An exciton moving across a magnetic field

An electron and a hole with mass ratio m_h/m_e = 7 have pseudomomentum K = 0.5 across a field B = 1, which puts their guiding centres K/B = 0.5 apart. In units with reduced mass and Coulomb coupling 1, their relative motion has H = ½(p + A)² + (7/128)(x − 0.5)² + (7/128)y² − 1/r, with A = (−0.375y, 0.375x, 0). Enclose E, the lowest level with even parity under z → −z, in the 3D continuum.

Bounds, including intermediate ones, are rounded outwards (lower ones down, upper ones up), and each ε up to which W ≥ 0 is proved is rounded down. Gaps and percentages come from the printed numbers.

Expanded, H = H₀ − 1/r with H₀ = ½p² + 0.125ρ² − (7/128)x + 0.375L_z + 7/512, where ρ² = x² + y². Its normal modes have Ω⁴ − 0.78125Ω² + 0.01196 = 0, or Ω = 0.125 and 0.875, and motion along z is free. So its spectrum in the sector starts at E₀ = 0.5.

By the diamagnetic inequality, 0.445(p + A)² − 1/r ≥ −0.5/0.89. The rest of H is at least 0.1171, so E ≥ −0.4447. Giving 0.2p² to the attraction puts its level n = 1 at −0.5/0.4. Then H₀ − 0.2p² has Ω⁴ − 0.58125Ω² + 8.789e-5 = 0, or Ω = 0.01230 and 0.7623; and a classical minimum of −21/256, so it's at least 0.3052. Together, E ≥ −0.9448. From above, the trial function e^(−λr) with nℓ, m = 1s, 0 has ⟨H⟩ = 0.5λ² − λ + 7/512 + 0.25/λ², and λ = 1.3 gives E ≤ −0.2933.

To prove E ≥ ε, show that H − ε has no negative eigenvalue. For a share t of the kinetic energy, write H − ε = [t(p² + λ²)/2 − 1/r] + W. The bracket is diagonal in the Sturmians, which are Coulomb functions with the common exponent λ and ⟨1/r⟩ = 1. Its entries are tλn − 1, with n = radial nodes + ℓ + 1, so only the first few are negative. If W ≥ 0, then W ≥ WP(PWP)⁻¹PW for any projector P (Aronszajn), and with P on a few Sturmians that leaves a finite matrix. For one function φ, with w = ⟨s, Wφ⟩ on each Sturmian s, the determinant changes sign, so that one negative eigenvalue is lifted, if ⟨φ, Wφ⟩ + Σw²/(tλn − 1) < 0. Sturmians left out of a table have w = 0.

Take t = 0.38, λ = 2 and ε = −0.418. Then H₀ − 0.19p² has Ω⁴ − 0.59125Ω² + 2.0664e-4 = 0, or Ω = 0.018700 and 0.76870; and a classical minimum of −0.050824, so it's at least 0.34287. That is at least ε + tλ²/2 = 0.342, so W ≥ 0. For the single Sturmian φ with nℓ, m = 1s, 0, which L_z annihilates,
  Wφ = [1.24/r − 1.568328125 + 0.125ρ² − (7/128)x]φ.
The table has each operator's element between s and φ at λ = 1. By scaling, w is their sum with the weights −1.568328125/2 ≈ −0.78416, 0.125/2³ = 0.015625 and −0.0546875/2² ≈ −0.013672, plus 1.24 for s = φ.
s (nℓ, m) | overlap | ρ² | x | w | tλn − 1 | w²/(tλn − 1)
1s, 0 | 1 | 2 | 0 | 0.4871 | −0.24 | −0.9886
2s, 0 | −√2/2 | −3√2 | 0 | 0.4882 | 0.52 | 0.4583
2p, 1 | 0 | 0 | −1 | 0.01367 | 0.52 | 3.6e-4
2p, −1 | 0 | 0 | 1 | −0.01367 | 0.52 | 3.6e-4
3s, 0 | 0 | 2√3 | 0 | 0.05413 | 1.28 | 0.0023
3p, 1 | 0 | 0 | 1/2 | −0.006836 | 1.28 | 3.7e-5
3p, −1 | 0 | 0 | −1/2 | 0.006836 | 1.28 | 3.7e-5
3d, 0 | 0 | −√6 | 0 | −0.03827 | 1.28 | 0.0011
4s, 0 | 0 | −1 | 0 | −0.01563 | 2.04 | 1.2e-4
4d, 0 | 0 | 1 | 0 | 0.01563 | 2.04 | 1.2e-4
The last column and ⟨φ, Wφ⟩ = 0.4871 add up to −0.039 < 0. That lifts the bracket's only negative entry, so E ≥ −0.418.

A mixture φ = Σ c·s does better, at t = 0.39, λ = 1.8 and ε = −0.332. Then H₀ − 0.195p² has Ω⁴ − 0.58625Ω² + 1.410156e-4 = 0, or Ω = 0.01551248 and 0.7655125; and a classical minimum of −0.06314248, so it's at least 0.32737. That covers ε + tλ²/2 = 0.2998. With ⟨X⟩ for ⟨s, Xφ⟩ at λ = 1.8,
  w = ⟨s, Wφ⟩ = 1.098·n·c − 1.274328125⟨1⟩ + 0.125⟨ρ²⟩ − 0.0546875⟨x⟩, as L_z annihilates φ.
s (nℓ, m) | c | ⟨1⟩ | ⟨ρ²⟩ | ⟨x⟩ | w | tλn − 1 | w²/(tλn − 1)
1s, 0 | 4 | 2.6151 | 2.0992 | 0 | 1.3219 | −0.298 | −5.8638
2s, 0 | −1 | −2.68246 | −5.31045 | 0 | 0.55853 | 0.404 | 0.77217
2p, 1 | 0 | 0 | 0 | −1.8893 | 0.10332 | 0.404 | 0.0264
2p, −1 | 0 | 0 | 0 | 1.8893 | −0.10332 | 0.404 | 0.0264
3s, 0 | 0 | 0.68041 | 5.7360 | 0 | −0.15007 | 1.106 | 0.0204
3p, 1 | 0 | 0 | 0 | 1.49026 | −0.081499 | 1.106 | 0.00601
3p, −1 | 0 | 0 | 0 | −1.49026 | 0.081499 | 1.106 | 0.00601
3d, 0 | 0 | 0 | −3.1650 | 0 | −0.39563 | 1.106 | 0.14152
4s, 0 | 0 | 0 | −2.8683 | 0 | −0.35854 | 1.808 | 0.071101
4p, 1 | 0 | 0 | 0 | −0.34507 | 0.018871 | 1.808 | 1.97e-4
4p, −1 | 0 | 0 | 0 | 0.34507 | −0.018871 | 1.808 | 1.97e-4
4d, 0 | 0 | 0 | 2.1408 | 0 | 0.26760 | 1.808 | 0.0396
5s, 0 | 0 | 0 | 0.54223 | 0 | 0.067779 | 2.51 | 0.00183
5d, 0 | 0 | 0 | −0.45366 | 0 | −0.056708 | 2.51 | 0.00128
Here Σ cw = 4.729 and the last column sums to −4.751. Their total is negative, so E ≥ −0.332.

Now P takes all Sturmians with n ≤ N. The upper bound is Rayleigh–Ritz's in the same shells, with its own λ, and both are checked in interval arithmetic.
N | functions | λ | t | lower | upper | gap/binding | seconds, given λ
1 | 1 | 1.4 | 0.42 | −0.404 | −0.293 | 0.14 | 0.02
2 | 4 | 1.9 | 0.37 | −0.3295 | −0.309 | 0.025 | 0.03
3 | 10 | 1.5 | 0.42 | −0.3234 | −0.3176 | 0.0071 | 0.03
5 | 35 | 2 | 0.34 | −0.31993 | −0.319597 | 4.1e-4 | 0.04
7 | 84 | 2 | 0.34 | −0.319693 | −0.3196696 | 2.9e-5 | 0.08
10 | 220 | 2 | 0.34 | −0.31967720 | −0.31967682 | 4.6e-7 | 0.4
The binding energy obeys 0.81967682 ≤ E₀ − E ≤ 0.81967720, and relative gaps use its lower end. The earlier lower bounds fall short of the best upper one by 15% (diamagnetic inequality), 76% (shared kinetic energy), 12% (one-function projection) and 1.5% (mixture).

Perturbation theory from −1/2 adds 135/512 at first order, and −43/192 (ℓ = 0), −0.006729 (ℓ = 1) and −5/96 (ℓ = 2) at second order. Its total, −0.519, is below the best lower bound by 24% of the binding energy.

Keeping only the lowest angular momenta, at N = 7 and the same λ, with t searched afresh:
max ℓ | its weight in ψ at N = 10 (uncertified) | lower | upper
0 | 0.9895 | −0.3249 | −0.3101
1 | 0.0035 | −0.3234 | −0.3124
2 | 0.0067 | −0.31986 | −0.31932
3 | 8.5e-5 | −0.31983 | −0.31942
4 | 1.4e-4 | −0.319701 | −0.319654

At N = 7 and λ = 2, a small t leaves more Sturmians with tλn < 1, and a large t makes W ≥ 0 fail sooner:
t | 1/(tλ) | W ≥ 0 is proved up to ε = | lower
0.03 | 16.7 | 0.4318 | none found
0.09 | 5.56 | 0.2949 | −0.31994
0.2 | 2.50 | 0.0407 | −0.319721
0.34 | 1.47 | −0.3007 | −0.319693
0.38 | 1.32 | −0.4172 | −0.4172

The best Ritz function's moments (uncertified), with the first trial's in brackets, are ⟨1/r⟩ ≈ 1.19 (1.30), ⟨x²⟩ ≈ 0.547 (0.592), ⟨y²⟩ ≈ 0.537 (0.592), ⟨z²⟩ ≈ 0.749 (0.592), ⟨x⟩ ≈ 0.0801 (0) and ⟨L_z⟩ ≈ −0.00260 (0).

Other levels, bounded the same way:
sector | level | lower | upper | level − E ≥ | ≤
odd in z | 1 | 0.24447 | 0.24492 | 0.56414 | 0.56460

The sector's lowest level of H + gx is concave in g, and its slope is the mean ⟨x⟩. So the chords between lower bounds at ±g and E ≤ −0.31967682 enclose that mean.
g | lower at g | lower at −g | mean ≥ | ≤
0.02 | −0.31837208 | −0.32157820 | 0.065 | 0.096
0.002 | −0.31952006 | −0.31984030 | 0.0783 | 0.0818
0.0002 | −0.31966122 | −0.31969324 | 0.0780 | 0.0821
The exciton's velocity is dE/dK = 7/64·(0.5 − ⟨x⟩), so 0.04574 ≤ dE/dK ≤ 0.04613, against 7/128 without the field.